Stark shift of BrPS at 8 kV/cm

Treat BrPS as a rigid rotor with principal axes a, b and c, ignoring nuclear spin. Its calculated dipole (B3LYP/def2-TZVPPD) is 0.47 D along the a axis and 0.71 D along the b axis. With no angular momentum about the field, a state is a function of the field's direction n = (x, y, z) in the frame (a, b, c). In GHz, with its rounded rotational constants, a coupling of 0.5034 per D·kV/cm and L = −i n×∇ on the unit sphere,

H = 16.5 L_x² + 1.7 L_y² + 1.54 L_z² − 1.89x − 2.86y.

Bound its lowest eigenvalue E, and how well 8 kV/cm orients the dipole. All claims are about this model, not about experiment.

Bounds, including derived ones and any figure marked "at least", are rounded outwards (lower ones down, upper ones up), and the field term's minimum is rounded down. Gaps and percentages come from the printed bounds.

The field term alone gives E ≥ −3.42808. To use the kinetic energy, take Barta's bound E ≥ min Hψ/ψ with ψ = exp(k·n). The linear part of this local energy is (3.24k_x − 1.89)x + (18.04k_y − 2.86)y, when k_z = 0, and the rest is −16.5(n×k)_x² − 1.7(n×k)_y² − 1.54(n×k)_z². Cancelling the linear part, with k ≈ (0.583, 0.159, 0), proves E ≥ −0.994. The better choice k = (0.43, 0.146, 0) has

Hψ/ψ ≈ −0.4968x − 0.2262y − 0.0328x² + 0.1934xy − 0.2847y² − 0.666z².

Add 0.667(x² + y² + z² − 1), which is zero, and complete the squares:

0.6342(x + 0.1525y − 0.3917)² + 0.3675(y − 0.2046)² + 0.000956z² − 0.7797.

Done in exact fractions, this gives E ≥ −0.780.

From above, k = (0.53, 0.155, 0) has |⟨n⟩| = coth 2|k| − 1/(2|k|) = 0.341299, with |k| = 0.552200, and energy (0.341299/0.552200)(1.62·0.53² + 9.02·0.155² − 1.89·0.53 − 2.86·0.155). Hence E ≤ −0.4779.

For a convergent ladder, keep the spherical harmonics up to J, and within the rest replace the field term by its minimum, about −3.42808. That lowers H and leaves only shell J + 1 coupled; higher shells lie above 1.54(J + 2)(J + 3) − 3.42808. At J = 0 the coupled levels solve E = −1.89²/[3(−0.188 − E)] − 2.86²/[3(14.612 − E)], the rest of shell 1 lies at 14.772, and the bound is the least of all these.

J | lower | Ritz (upper) | gap/|E| | time
0 | −1.3 | 0 | 270% | 5 ms
1 | −0.485 | −0.468 | 3.5% | 6 ms
2 | −0.480930 | −0.480866 | 0.013% | 5 ms
3 | −0.48092372 | −0.48092362 | 2.1×10⁻⁵% | 5 ms
4 | −0.48092371 | −0.48092370 | 2.1×10⁻⁶% | 8 ms

So the exponentials miss E by 62% from below and 0.63% from above, and the ladder passes them at J = 1 and J = 2. Second-order perturbation theory, −(1.89²/3.24 + 2.86²/18.04)/3 = −0.5186, is too low by at least 0.037. Harmonic libration about the field, with quanta 3.249 and 9.071, gives half their sum less 3.42808, or 2.7319, too high by at least 3.2. Taken alone, the dipole along a gives [−0.34153, −0.34152] and the dipole along b gives [−0.15055, −0.15054]; their sum is too low by at least 0.011.

E is concave in the field, and its slope against the relative field is −√(1.89² + 2.86²)⟨cos⟩, for the angle between dipole and field. At 7.92 and 8.08 kV/cm it is at least −0.471972 and −0.489944, against at most −0.480923 midway. So (−0.471972 + 0.480923)/0.01 ≤ √(1.89² + 2.86²)⟨cos⟩ ≤ (−0.480923 + 0.489944)/0.01, and for BrPS ⟨cos⟩ lies in [0.2611, 0.2632]. The last Ritz state has ⟨n⟩ = (0.328, 0.097, 0), uncertified, for a dipole along (0.551, 0.834, 0). The next eigenvalue of this H, 3.24 above E without a field, lies in [3.342796, 3.342797] by the last row's matrices, which is 3.82371 to 3.82373 above it.

Gaps and ratios use the printed bounds unless stated. Intermediate decimals and uncertified values are each rounded from full precision, but the libration estimate uses the printed ones. The comparisons with E use the table's best bounds, which are tighter than the worked exponentials'.